The π population of C4 in 4-chlorophenol from density matrices under an energy cap

4-Chlorophenol, C₆H₅ClO, is the planar ring C(OH)–CH–CH–C(Cl)–CH–CH, numbered 1 to 6 in that order, with O7 on C1 and Cl8 on C4. The ring atoms lie on a circle in the yz plane, with z pointing from its centre to C1 and numbers increasing from +z towards +y, and outside bonds are radial (120° angles within substituents, O–H turned towards the next ring atom). It has C1–C2 = 1.41, C2–C3 = 1.40, C3–C4 = 1.40, C4–C5 = 1.40, C5–C6 = 1.40, C6–C1 = 1.40, C1–O7 = 1.35, C4–Cl8 = 1.75, O–H = 0.97 and C–H = 1.09 Å. Ĥ is the Coulomb Hamiltonian of 10 π electrons (56 more are frozen) in 8 orbitals: π₁² π₂² π₃² π₄² π₅² of Hartree–Fock (RHF) in cc-pVDZ, and the 3 virtual π combinations closest to the STO-3G space. Its rounded integrals define a finite-basis problem, not the continuum one. Energies are in mEh, with totals counted from E(RHF) = −764.502 Eh. The Fock levels are π₁ −599 (61% on O7), π₂ −528 (34% on Cl8), π₃ −451 (53% on Cl8), π₄ −354 (26% each on C2 and C6), π₅ −313 (26% on C4), π₆ 219 (31% on C5), π₇ 227 (32% on C1) and π₈ 445 (19% on C1). Percentages are uncertified weights of orbitals on atoms and, below, of vectors in excitations i → a of the RHF determinant (only the largest are listed).

ψ is the lowest of 1176 ¹A′ states (in Cs), and A is the π population of C4, the number of electrons in its atomic orbital. Operators are projected on these states. Atomic orbitals are the valence STO-3G functions, projected on the active orbitals and Löwdin-orthogonalized. Enclose ⟨A⟩ in ψ by semidefinite programs over the 1108 elements of the one- and two-electron density matrices, given the electron number N, the spin S and an upper bound U on the energy. Bounds are rounded outwards. Widths are taken from the printed bounds; other table entries, intermediate steps and diagnostics use unrounded values.

The one-electron matrix of A has the rounded eigenvalues 0 (×7), 1. Filling the unrounded ones from either end with 5 pairs gives A₋ = 0 ≤ A ≤ A₊ = 2. Shell by shell, RHF gives 2×0.0161 (π₁) + 2×0.2670 (π₂) + 2×0.0040 (π₃) + 2×0.0001 (π₄) + 2×0.2629 (π₅) ≈ 1.100. Every state has ⟨O†O⟩ ≥ 0 for O ~ aa (D), a†a† (Q) and a†a (G), and ⟨O†O + OO†⟩ ≥ 0 for aaa (T1). For O ~ a†a that keep its spin and spatial symmetry, the eigenstate ψ also obeys 28 Brillouin equations ⟨[Ĥ, O]⟩ = 0 (B) and, being the lowest, stability, ⟨[O†, [Ĥ, O]]⟩ ≥ 0 (St). So ⟨A⟩ lies between the extremes of A over all density matrices that pass these tests and have ⟨Ĥ⟩ ≤ U; no gap is needed. With U = −66.81, from full CI, verified dual solutions give these intervals, whose widths are in units of 0.0193, the distance from RHF's 1.1001 to the uncertified true 1.0808:
conditions | largest block | seconds | energy ≥ | ⟨A⟩ | width
D and occupations ≤ 2 | 36 | 1.6 | −3855 | [A₋, A₊] | 100
DQ | 36 | 3.0 | −302 | [0.54, 1.60] | 55
DQG | 64 | 8.4 | −78 | [0.90, 1.26] | 19
DQG + B | 64 | 9.0 | −78 | [1.032, 1.128] | 5.0
DQG + T1 | 168 | 34 | −69.3 | [0.99, 1.17] | 9.3
DQG + T1 + B | 168 | 32 | −69.3 | [1.061, 1.099] | 2.0

B removes 73% of the DQG width. It cannot raise the energy bound, since the relaxed set is closed under orbital rotations. T1 takes the distance from that bound to U from 11.19 to 2.49, for which a square-root law predicts a width of 0.36×√(2.49/11.19) ≈ 0.17; it is 0.18. Keeping occupations between 0 and 2, DQG + B gives [1.01, 1.15] without D, [1.01, 1.17] without Q and [0.74, 1.40] without G.

On states of this N and S, with the squares O†O sorted by O's spin, the DQG certificates read, with rounded multipliers, A − 0.90 ⪰ 0.00808(U − Ĥ) + squares, whose mean in ψ includes 31% from triplet G, 28% from singlet G and 26% from singlet D; and 1.26 − A ⪰ 0.00801(U − Ĥ) + squares, whose mean in ψ includes 34% from triplet G, 28% from singlet G and 23% from singlet Q. DQG's extreme one-electron density matrices (uncertified) differ most in:
element | of A | at the minimum | in ψ | at the maximum
π₅–π₇ | 0.277 | −0.139 | −0.020 | 0.111
π₂–π₇ | 0.279 | −0.100 | −0.006 | 0.085
π₅–π₈ | 0.197 | −0.060 | 0.003 | 0.067
π₂–π₈ | 0.198 | −0.055 | −0.003 | 0.046
The minimum has |⟨[Ĥ, O]⟩| = 130 for the rotation of π₂ into π₇, and a violated doublet T1 condition, led by a(π₅) a(π₅) a(π₇). The maximum has |⟨[Ĥ, O]⟩| = 120 for the rotation of π₂ into π₇, and a violated doublet T1 condition, led by a(π₄) a(π₄) a(π₆).

Looser caps give these intervals, beside the extremes over genuine states under the same cap:
cap U | all ¹A′ states (uncertified) | DQG | DQG + B | DQG + B + St
none | – | [A₋, A₊] | [0.01, A₊] | [0.47, 1.73]
0 (RHF) | [0.64, 1.52] | [0.60, 1.55] | [0.92, 1.24] | [0.92, 1.24]
−62.8 (CISD) | [0.97, 1.19] | [0.87, 1.29] | [1.02, 1.14] | [1.02, 1.14]
−66.81 (full CI) | [1.0762, 1.0853] | [0.90, 1.26] | [1.032, 1.128] | [1.032, 1.128]

Under the RHF and CISD caps, DQG + B gives a narrower interval than perfect knowledge of which density matrices belong to states would. With no cap, B and St leave 63% of DQG's interval, and B alone 99.5%. The RHF value, 1.1001, is first excluded by DQG + T1 + B, and that proves that correlation in this space lowers ⟨A⟩ by 0.001 to 0.040.